The first heavy-hole miniband of a Ge/SiGe superlattice with six layers in 14.3 nm

At zero in-plane momentum, a heavy hole's envelope u(z) has H = −(d/dz) p (d/dz) + V, with p = (38.1/m) meV nm² for a relative mass m. These model layers repeat without end:

layer | material | d (nm) | V (meV) | m
1 | Si0.3Ge0.7 | 1.5 | 210 | 0.22
2 | Ge | 3 | 0 | 0.2
3 | Si0.3Ge0.7 | 0.8 | 210 | 0.22
4 | Ge | 3.5 | 0 | 0.2
5 | Si0.3Ge0.7 | 1.5 | 210 | 0.22
6 | Ge | 4 | 0 | 0.2

Enclose miniband 1 for all Bloch vectors, in meV.

All bounds are rounded outwards (lower ones down, upper ones up). Widths, gaps and percentages come from the printed bounds.

A free (Neumann) cut lets u jump, so it can only lower the levels. A hard (Dirichlet) one forces u = 0, and can only raise them. Neither leaves any dependence on the Bloch vector. Cutting all six interfaces leaves boxes with levels V + p(jπ/d)², from j = 0 if free and j = 1 if hard. Here p ≈ 173.2, 190.5, 173.2, 190.5, 173.2, 190.5 and pπ²/d² ≈ 759.7, 208.9, 2671, 153.5, 759.7, 117.5. Rounded outwards, the free levels start 0, 0 and the hard ones 118, 154.

Cutting through the middles of layers 1, 3 and 5 leaves three wells.

between layers | lowest free levels ≥ | lowest hard levels ≤
1 and 3 | 44.6 | 112.4
3 and 5 | 38.0, 175.0 | 89.2
5 and 1 | 38.8 | 65.6, 261.7

Sorted, these put miniband 1 in [38.0, 65.6] and miniband 2 above 38.8, which doesn't separate them.

Each level is certified by a count. A layer's solution with end values u and w gives ⟨H − E⟩ = a(u² + w²) − 2buw, where q = √(|E − V|/p), a = pq cot qd and b = pq/sin qd (hyperbolic if E < V). Adding these forms gives an exact Schur complement, a cyclic matrix in which neighbouring interfaces couple by −b (the last by +b if u is antiperiodic). So the levels below E number Σ ⌊qd/π⌋, over layers with E > V, plus that matrix's negative pivots (Wittrick–Williams).

By Floquet theory the bottom of miniband 1 is the first periodic level. At E = 40, with p and q unrounded in the later columns:

layer | E − V | q | qd | a | b
1 | −170 | 0.9908 | 1.486 | 190.10 | 81.83
2 | 40 | 0.4582 | 1.375 | 17.34 | 89.00
3 | −170 | 0.9908 | 0.793 | 260.02 | 195.37
4 | 40 | 0.4582 | 1.604 | −2.88 | 87.34
5 | −170 | 0.9908 | 1.486 | 190.10 | 81.83
6 | 40 | 0.4582 | 1.833 | −23.42 | 90.38

From the interface before layer 1, the diagonal is 166.68, 207.44, 277.36, 257.14, 187.22, 166.68 and the corner entry −90.38. These rounded entries have pivots 167, 167, 230, 91.2, 104, 0.50, of the same signs as the exact ones, so the count is 0 + 0 = 0 and the bottom is above 40.

The top of miniband 1 is the first antiperiodic level. At E = 45.9:

layer | E − V | q | qd | a | b
1 | −164.1 | 0.9734 | 1.460 | 187.79 | 82.75
2 | 45.9 | 0.4909 | 1.473 | 9.21 | 93.96
3 | −164.1 | 0.9734 | 0.779 | 258.56 | 196.05
4 | 45.9 | 0.4909 | 1.718 | −13.87 | 94.53
5 | −164.1 | 0.9734 | 1.460 | 187.79 | 82.75
6 | 45.9 | 0.4909 | 1.963 | −38.73 | 101.21

From the interface before layer 1, the diagonal is 149.06, 197.00, 267.77, 244.69, 173.92, 149.06 and the corner entry 101.21. These rounded entries have pivots 149, 151, 209, 61.1, 27.6, −1.2, of the same signs as the exact ones, so the count is 0 + 1 = 1 and the top is below 45.9.

Bisecting on the same count gives the levels for each choice of cut:

cut at | bottom ≥ | top ≤ | excess over the last row's width | time
every interface | 0 | 118 | 1927% | –
every barrier | 38.0 | 65.6 | 374% | 0.2 s
middle of layer 1 only | 39.81 | 45.88 | 4.3% | 95 ms on average
middle of layer 2 only | 38.89 | 46.31 | 27% | –
middle of layer 3 only | 39.37 | 46.94 | 30% | –
middle of layer 4 only | 39.22 | 47.51 | 42% | –
middle of layer 5 only | 40.01 | 47.71 | 32% | –
middle of layer 6 only | 39.98 | 46.61 | 14% | –
no cut | 40.02 | 45.84 | – | 83 ms

The free cut in layer 3 loses about 0.65 at the bottom. Adding γu² just after it and subtracting γu² just before it changes nothing in the uncut crystal, but makes the bound 39.84 at γ = 7.2, 40.02 at γ = 14 and 39.16 at γ = 29 meV nm. These γ are chosen from the uncut crystal's edge state, as about half, once and twice its p(du/dz)/u ≈ 14.5 there.

With no cut, the bottom is also at most 40.03 and the top at least 45.83, so the width lies in [5.80, 5.82]. Miniband 2 starts in [47.88, 47.89], so the gap above lies in [2.04, 2.06].